Two bosons in a one-dimensional trap with a point barrier

Two identical bosons A of mass 1 move on a continuous line, each in a harmonic trap with ħ = ω = 1, at whose centre sits a fixed point barrier B. Pairs repel by gδ(x − x′), with g(AA) = 0.5 and g(AB) = 5. E is the second level of odd parity.

Bounds are rounded outwards (lower ones down, upper ones up). Gaps come from the printed numbers.

In mass-scaled coordinates this is a plane oscillator, where a pair of reduced mass μ makes a δ line of strength γ = g√μ: 0.5√(1/2) = 0.35355 for AA and 5√1 = 5.0000 for AB. Each ordering fills a wedge of angle φ, with cos²φ = (1/2) × 1/1² = 1/2 (45.00°) for AAB and φ = 90° for ABA. Free levels are 2, 4, 4, 6, 6, 6, 8, 8, …, and hard cores on all three pairs give 1 + 360°/90.00° in ABA, so 4 ≤ E ≤ 5.

In the free states with (3, 0) and (1, 2) quanta along and across AA, √π V = 0.35355 × [[1, 0], [0, 1/2]] + 2 × 5.0000 × [[5/16, 0.1083], [0.1083, 7/16]] ≈ [[3.479, 1.083], [1.083, 4.552]], with eigenvalues 2.807 and 5.224, so first order estimates 4 + 2.807/√π = 5.584, beyond even the hard-core value.

Weinstein weakens each line by letting it act on only n Hermite modes. With G their free resolvent, each negative eigenvalue of 1/γ + G(ε) is a level lifted above ε. Take ε = 4.08 and the mode x exp(−x²/2), which leaves 2.58 for the motion across. On one line G = Γ(−1.04)/2Γ(−0.54) = −3.4546. Between lines whose directions differ by θ, √π G = Σⱼ C(2j, j) 4⁻ʲ cos²ʲ⁻¹θ (cos²θ − 2j sin²θ)/(2j + 2 − ε):
AA and AB, θ = 45.00°: √(1/2) × [−1/2.08 + (1/4)/0.08 − (9/32)/1.92 − (25/128)/3.92 − (245/2048)/5.92 + …], so the whole series gives G = 0.9621
AB and the other AB, θ = 180° − 90.00°: G = 0 at a right angle.
On AA and the normalized sum of the AB modes (whose coupling to AA gains √2), 1/γ + G = [[2.8284 − 3.4546, 1.3606], [1.3606, 0.2000 − 3.4546 + 0]], with eigenvalues −3.83 and −0.049. Of three free levels under 4.08, one can stay, so E ≥ 4.08. At 4.13, [[0.741, 0.686], [0.686, −1.888]] lifts one of three, too few.

Rayleigh–Ritz with polynomials in each wedge's polar coordinates gives upper bounds. Gaps are relative to the shift from 4, about 0.746.
n | trial functions | lower | upper | gap | time
1 | hard cores | 4.08 | 5.00 | 123% | 40 ms
2 | hard cores | 4.74 | 5.00 | 35% | 50 ms
4 | 40 | 4.746135 | 4.746205 | 0.0094% | 60 ms
8 | 84 | 4.7461698 | 4.7461739 | 0.00055% | 0.12 s
16 | 180 | 4.74617325 | 4.74617381 | 7.5×10⁻⁵% | 0.23 s
So 4.74617325 ≤ E ≤ 4.74617381. Eight modes give 4.700 without AA (whose trial ⟨V⟩ is 0.016) and 4.097 without AB (whose trial ⟨V⟩ is 0.214).

The same methods enclose the other low levels of this symmetry.
level | free | bounds (lower at n = 8) | all cores hard
lowest | 2 | [3.056106, 3.056139] | 1 + 180°/45.00° ≈ 5.000 in AAB
third | 4 | [4.99613, 4.99626] | 3 + 180°/45.00° ≈ 7.000 in AAB
fourth | 6 | [6.693847, 6.693865] | 3 + 360°/90.00° ≈ 7.000 in ABA
fifth | 6 | [6.882532, 6.882539] | 5 + 180°/45.00° ≈ 9.000 in AAB
sixth | 6 | [6.95077, 6.95108] | 1 + 360°/45.00° ≈ 9.000 in AAB

Scaling all couplings:
g(AA), g(AB) | lower at n = 16 | upper
0.05, 0.5 | 4.1506614 | 4.1506615
0.25, 2.5 | 4.5509473 | 4.5509483
1, 10 | 4.8678551 | 4.8678554
5, 50 | 4.9729209 | 4.9729210